Stark shift of 2,5-dimethylthiophene at 20 kV/cm

Treat 2,5-dimethylthiophene (SMILES Cc1ccc(C)s1) as a rigid rotor with principal axes a, b and c, ignoring nuclear spin. Its calculated dipole (B3LYP/def2-SVPD) is 0.41 D along the b axis. With no angular momentum about the field, a state is a function of the field's direction n = (x, y, z) in the frame (a, b, c). In GHz, with its rounded rotational constants, a coupling of 0.5034 per D·kV/cm and L = −i n×∇ on the unit sphere,

H = 4.91 L_x² + 1.73 L_y² + 1.3 L_z² − 4.13y.

Bound its lowest eigenvalue E, and how well 20 kV/cm orients the dipole. All claims are about this model, not about experiment.

Bounds, including derived ones and any figure marked "at least", are rounded outwards (lower ones down, upper ones up). Gaps and percentages come from the printed bounds.

The field term alone gives E ≥ −4.13. To use the kinetic energy, take Barta's bound E ≥ min Hψ/ψ with ψ = exp(k·n). The linear part of this local energy is (6.21k_y − 4.13)y, when k_x = k_z = 0, and the rest is −4.91(n×k)_x² − 1.73(n×k)_y² − 1.3(n×k)_z². Cancelling the linear part, with k ≈ (0, 0.665, 0), proves E ≥ −2.18. The better choice k = (0, 0.47, 0) has

Hψ/ψ ≈ −1.2113y − 0.2872x² − 1.0846z².

Add 1.085(x² + y² + z² − 1), which is zero, and complete the squares:

0.7978x² + 1.085(y − 0.5582)² + 0.000381z² − 1.4231.

Done in exact fractions, this gives E ≥ −1.424.

From above, k = (0, 0.6, 0) has |⟨n⟩| = coth 2|k| − 1/(2|k|) = 0.366204, with |k| = 0.600000, and energy (0.366204/0.600000)(3.105·0.6² − 4.13·0.6). Hence E ≤ −0.8301.

For a convergent ladder, keep the spherical harmonics up to J, and within the rest replace the field term by its minimum, −4.13. That lowers H and leaves only shell J + 1 coupled; higher shells lie above 1.3(J + 2)(J + 3) − 4.13. At J = 0 the coupled levels solve E = −4.13²/[3(2.080 − E)], the rest of shell 1 lies at −1.100 and 2.510, and the bound is the least of all these.

J | lower | Ritz (upper) | gap/|E| | time
0 | −1.6 | 0 | 191% | 4 ms
1 | −0.854 | −0.809 | 5.4% | 5 ms
2 | −0.83950 | −0.83905 | 0.054% | 8 ms
3 | −0.8394137 | −0.8394116 | 0.00025% | 6 ms
4 | −0.83941341 | −0.83941339 | 2.4×10⁻⁶% | 7 ms

So the exponentials miss E by 70% from below and 1.1% from above, and the ladder passes them at J = 1 and J = 2. Second-order perturbation theory, −(4.13²/6.21)/3 = −0.9156, is too low by at least 0.076. Harmonic libration about the field, with quanta 3.277 and 6.368, gives half their sum less 4.13, or 0.6925, too high by at least 1.5.

E is concave in the field, and its slope against the relative field is −4.13⟨cos⟩, for the angle between dipole and field. At 19.8 and 20.2 kV/cm it is at least −0.82396 and −0.85499, against at most −0.83941 midway. So (−0.82396 + 0.83941)/0.01 ≤ 4.13⟨cos⟩ ≤ (−0.83941 + 0.85499)/0.01, and for 2,5-dimethylthiophene ⟨cos⟩ lies in [0.3740, 0.3773]. The next eigenvalue of this H, 3.03 above E without a field, lies in [2.650747, 2.650749] by the last row's matrices, which is 3.49016 to 3.49017 above it.

Gaps and ratios use the printed bounds unless stated. Intermediate decimals and uncertified values are each rounded from full precision, but the libration estimate uses the printed ones. The comparisons with E use the table's best bounds, which are tighter than the worked exponentials'.